The saturation field of a Heisenberg magnet on an infinite decorated chain of three sites per cell

Site i has spin sᵢ and spin vector Sᵢ (ħ = 1). H is the sum of h over all shifts of the site numbers by multiples of 3. When −BΣᵢ Sᵢᶻ is added, the fully polarized state is a ground state exactly when B ≥ B*. Enclose B* for
  (a) h = S₁·S₂ + S₁·S₃ + 2S₁·S₅ + S₂·S₄ + 2S₃·S₅, with spin 1 on sites 1 and 2; 1/2 on site 3
  (b) h = S₁·S₂ + S₁·S₃ + S₁·S₅ + S₂·S₄ + S₃·S₅, with spin 1 on sites 1 and 3; 1/2 on site 2
  (c) h = S₁·S₂ + S₁·S₃ + S₁·S₅ + S₂·S₄ + S₃·S₅, with spin 1/2 on sites 1 and 3; 3/2 on site 2
  (d) h = 2S₁·S₂ + 2S₁·S₃ + S₁·S₅ + 2S₂·S₄ + 2S₃·S₅, with spin 3/2 on site 1; 2 on sites 2 and 3

Bounds are rounded outwards (lower ones down, upper ones up). Percentages come from the rounded numbers as printed.

(a) Put nᵢ = sᵢ − Sᵢᶻ ≥ 0 and let J be the couplings. Counted from the polarized state, the energy is Σ Jnᵢnⱼ + Σ (B − Σⱼ Jsⱼ)nᵢ plus the transverse exchange. With |A|² = A†A, that exchange is the cross part of W/2, where
  W = (1/12)|4S₁⁺ + 3S₂⁺|² + |S₁⁺ + S₅⁺|² + (5/7)|S₂⁺ + S₄⁺|² + (1/42)|3S₂⁺ + 4S₄⁺|² + (1/4)|4S₃⁺ + S₅⁺|² + |S₁⁺ + S₃⁺ + S₅⁺|² + translates.
The rest of W is Σ κᵢSᵢ⁻Sᵢ⁺, and Sᵢ⁻Sᵢ⁺ = nᵢ(2sᵢ + 1 − nᵢ) ≤ 2sᵢnᵢ. Both W and Σ Jnᵢnⱼ are nonnegative and can be dropped. So no number of flips lowers the energy once B ≥ Σⱼ Jsⱼ + κᵢsᵢ at every site:
site | Σⱼ Jsⱼ | κᵢ | field
1 | 9/2 | 4/3 + 1 + 5/7 + 8/21 + 1 = 31/7 | 125/14
2 | 5 | 3/4 + 1 + 5/7 + 3/14 + 1/4 + 1 = 55/14 | 125/14
3 | 3 | 4 + 1 = 5 | 11/2
So B* ≤ 125/14.

One magnon, made by Σ uᵢSᵢ⁻, lowers the energy if B < Σ Jsᵢsⱼ(uᵢ − uⱼ)²/Σ sᵢuᵢ². With u = (−5, 6, −1) in every cell,
  B* ≥ [4·11² + (1/2)·4² + 7²]/[5² + 6² + (1/2)·1²] = 1082/123 ≥ 8.7967.

Hence 8.7967 ≤ B* ≤ 8.9286, a gap of 1.5% of the lower bound.

(b) Now
  W = |S₁⁺ + S₂⁺|² + |S₂⁺ + S₄⁺|² + |S₁⁺ + S₃⁺ + S₅⁺|² + translates.
It is enough that B reach these fields:
site | Σⱼ Jsⱼ | κᵢ | field
1 | 5/2 | 1 + 1 + 1 = 3 | 11/2
2 | 4 | 1 + 1 + 1 = 3 | 11/2
3 | 3/2 | 1 | 5/2
So B* ≤ 11/2.

With u = (−1, 2, 0) in every cell,
  B* ≥ [(3/2)·3² + 1² + (1/2)·2²]/[1² + (1/2)·2²] = 11/2 = 5.5. The bounds meet, so B* = 11/2 = 5.5.

(c) Now
  W = |S₁⁺ + S₂⁺|² + |S₂⁺ + S₄⁺|² + |S₁⁺ + S₃⁺ + S₅⁺|² + translates.
It is enough that B reach these fields:
site | Σⱼ Jsⱼ | κᵢ | field
1 | 5 | 1 + 1 + 1 = 3 | 13/2
2 | 2 | 1 + 1 + 1 = 3 | 13/2
3 | 2 | 1 | 5/2
So B* ≤ 13/2.

With u = (3, −1, 0) in every cell,
  B* ≥ [(9/4)·4² + (1/4)·3² + (3/4)·1²]/[(1/2)·3² + (3/2)·1²] = 13/2 = 6.5. The bounds meet, so B* = 13/2 = 6.5.

(d) Now
  W = 2|S₁⁺ + S₂⁺|² + 2|S₂⁺ + S₄⁺|² + |S₁⁺ + 2S₃⁺ + S₅⁺|² + translates.
It is enough that B reach these fields:
site | Σⱼ Jsⱼ | κᵢ | field
1 | 14 | 2 + 2 + 1 = 5 | 43/2
2 | 23/2 | 2 + 2 + 1 = 5 | 43/2
3 | 7 | 4 | 15
So B* ≤ 43/2.

With u = (4, −3, 0) in every cell,
  B* ≥ [15·7² + 6·4² + 8·3²]/[(3/2)·4² + 2·3²] = 43/2 = 21.5. The bounds meet, so B* = 43/2 = 21.5.